Handy–Bessis bounds for a symmetric top in the potential −50 cos θ + 5 cos²θ, with M = 3 and K = −1

A symmetric top, whose axis is at an angle θ to a field, has H = J² + V with V = −50 cos θ + 5 cos²θ. Energies are in units of the rotational constant B, and leave out the constant (A − B)K². The angular momentum is M = 3 about the field and K = −1 about the axis, and J is not truncated. Bound the lowest level of this sector, E₀.

Bounds, including derived ones, are rounded outwards (lower ones down, upper ones up). Widths and widening factors come from the printed numbers, and keep two significant digits.

Let z = cos θ, with a prime for d/dz. The lowest state has no node, so μₜ = ∫zᵗ Gψ dz, with G = (1 − z)² (1 + z), are the moments of a positive measure. For a test function Gh, (H − E)Gh = GR with
  R = (z² − 1)h″ + (8z + 2)h′ + (5z² − 50z + 12 − E)h.
At E = E₀, ∫GRψ dz = 0. Taking h = zᵗ gives
  5μₜ₊₂ − 50μₜ₊₁ + [(t + 3)(t + 4) − E]μₜ + 2tμₜ₋₁ − t(t − 1)μₜ₋₂ = 0
With μ₀ = 1, in terms of E and μ₁,
  μ₂ = −2.4 + 0.2E + 10μ₁
  μ₃ = −24.4 + 2E + 96μ₁ + 0.2Eμ₁
  μ₄ = −229.2 + 18.32E + 0.04E² + 899.2μ₁ + 4Eμ₁
  μ₅ = −2084.16 + 161.28E + 0.8E² + 8174.8μ₁ + 57.52Eμ₁ + 0.04E²μ₁
  μ₆ = −18241.28 + 1359.056E + 11.216E² + 0.008E³ + 71547.36μ₁ + 709.92Eμ₁ + 1.2E²μ₁

Their Hankel matrix must be positive, also when weighted by 1 − z². For instance,
  μ₂ − μ₁² = −2.4 + 0.2E + 10μ₁ − μ₁² ≥ 0
  μ₂μ₄ − μ₃² = −45.28 + 7.792E − 0.432E² + 0.008E³ + 234.72μ₁ − 20.8Eμ₁ + 0.4E²μ₁ − 224μ₁² + 1.6Eμ₁² − 0.04E²μ₁² ≥ 0
Where that fails, some h has R > 0, which the integral above forbids at E₀. At E = −2,
  h = z⁴ + 0.4z² + 0.1z + 0.07
  h′ = 4z³ + 0.8z + 0.1
  h″ = 12z² + 0.8
  R = 5z⁶ − 50z⁵ + 60z⁴ − 11.5z³ − 3.85z² + 0.3z + 0.38
R is positive for −1 < z < 1, with minimum 0.17 at z ≈ 0.345. As h > 0 too, the local energy E + R/h exceeds E, and E₀ > −2 (Barta).
At E = 1.07,
  h = z⁶ + z⁵ + 1.7z⁴ + 2z³ + 1.53z² + 0.7z + 0.1567
  h′ = 6z⁵ + 5z⁴ + 6.8z³ + 6z² + 3.06z + 0.7
  h″ = 30z⁴ + 20z³ + 20.4z² + 12z + 3.06
  R = 5z⁸ − 45z⁷ + 47.43z⁶ + 7.93z⁵ − 18.969z⁴ + 2.46z³ + 1.6464z² − 0.464z + 0.052731
R is positive for −1 < z < 1, with minimum 0.0041 at z ≈ 0.448. Also h > 0, so E₀ > 1.07.
At E = 3,
  h = −z⁴ − 2z³ − z² − 0.6z − 0.07
  h′ = −4z³ − 6z² − 2z − 0.6
  h″ = −12z² − 12z − 2
  R = −5z⁶ + 40z⁵ + 42z⁴ − 39z³ + 2.65z² + 1.3z + 0.17
R is positive for −1 < z < 1, with minimum 0.081 at z ≈ 0.393. Here h changes sign at z ≈ −0.141. Kept only where h < 0, so that hR < 0, the test function is a trial state of energy below E, so E₀ < 3.
At E = 1.25,
  h = −z⁶ − 2z⁵ − 2.5z⁴ − 3.1z³ − 2.33z² − 1.097z − 0.223
  h′ = −6z⁵ − 10z⁴ − 10z³ − 9.3z² − 4.66z − 1.097
  h″ = −30z⁴ − 40z³ − 30z² − 18.6z − 4.66
  R = −5z⁸ + 40z⁷ − 1.25z⁶ − 44z⁵ + 16.475z⁴ + 4.69z³ − 1.8525z² − 0.13875z + 0.06875
R is positive for −1 < z < 1, with minimum 0.015 at z ≈ 0.237. Here h changes sign at z ≈ −0.423, so E₀ < 1.25.
The table has the best bounds found as more moments are used, each with an exactly checked h. Diagonalization guides the search for E. The interval's width is relative to the first excitation energy in this sector, E₁ − E₀ ≈ 16.6.

moments up to | matrix size | E₀ | width | seconds
z² | 2 | [−33.2, 67.4] | 6.1 | 0.03
z⁴ | 3 | [−12.3, 14.7] | 1.6 | 0.03
z⁶ | 4 | [−1.1, 2.5] | 0.22 | 0.04
z⁸ | 5 | [1.09, 1.23] | 0.0084 | 0.04
z¹⁰ | 6 | [1.1729, 1.1745] | 9.6×10⁻⁵ | 0.05
z¹² | 7 | [1.1737912, 1.1737938] | 1.6×10⁻⁷ | 0.06

With moments up to z⁸: leaving out the matrix weighted by 1 − z² widens the interval to [−13.1, 1.40], by a factor of 100.

Perturbation theory about the free top multiplies its lowest state by 1 + h₁ + h₂ + …, with
  h₁ = (115z − 5z²)/18
  h₂ = (19625z + 773000z² − 65700z³ + 1350z⁴)/42768
Its partial sums, of the terms as rounded, compare with the best bounds on E₀ as follows.

order | energy term | sum | (sum − nearer bound)/(E₁ − E₀)
0 and 1 | 76/3 ≈ 25.33 | 25.33 | 1.5
2 | ≈ −35.23 | −9.90 | −0.67
3 | ≈ −16.49 | −26.39 | −1.7
4 | ≈ 47.16 | 20.77 | 1.2
5 | ≈ 91.18 | 111.95 | 6.7
6 | ≈ −118.06 | −6.11 | −0.44

Let E* be the lowest level for M = 4. With test functions (1 − z)^(5/2) (1 + z)^(3/2) h,
  R = (z² − 1)h″ + (10z + 2)h′ + (5z² − 50z + 20 − E)h
  5μₜ₊₂ − 50μₜ₊₁ + [(t + 4)(t + 5) − E]μₜ + 2tμₜ₋₁ − t(t − 1)μₜ₋₂ = 0
  μ₂ = −4 + 0.2E + 10μ₁
  μ₃ = −40.4 + 2E + 94μ₁ + 0.2Eμ₁
  μ₄ = −370 + 17.52E + 0.04E² + 855.2μ₁ + 4Eμ₁
At E = 12.37,
  h = z⁶ + 1.5z⁵ + 2.6z⁴ + 3.35z³ + 2.92z² + 1.52z + 0.368
  h′ = 6z⁵ + 7.5z⁴ + 10.4z³ + 10.05z² + 5.84z + 1.52
  h″ = 30z⁴ + 30z³ + 31.2z² + 20.1z + 5.84
  R = 5z⁸ − 42.5z⁷ + 35.63z⁶ + 15.195z⁵ − 12.862z⁴ − 1.4395z³ + 1.2596z² − 0.0224z + 0.00784
R is positive for −1 < z < 1, with minimum 0.0077 at z ≈ 0.00905. Also h > 0, so E* > 12.37.
At E = 12.46,
  h = −z⁶ − 2.7z⁵ − 4.3z⁴ − 5.5z³ − 4.77z² − 2.508z − 0.596
  h′ = −6z⁵ − 13.5z⁴ − 17.2z³ − 16.5z² − 9.54z − 2.508
  h″ = −30z⁴ − 54z³ − 51.6z² − 33z − 9.54
  R = −5z⁸ + 36.5z⁷ + 15.96z⁶ − 33.858z⁵ − 1.872z⁴ + 6.09z³ + 0.1142z² − 0.27032z + 0.03016
R is positive for −1 < z < 1, with minimum 0.0086 at z ≈ 0.128. Here h changes sign at z ≈ −0.652, so E* < 12.46.
Moments up to z¹² put E* in [12.4257103, 12.4257107], and E* − E₀ in [11.2519165, 11.2519195].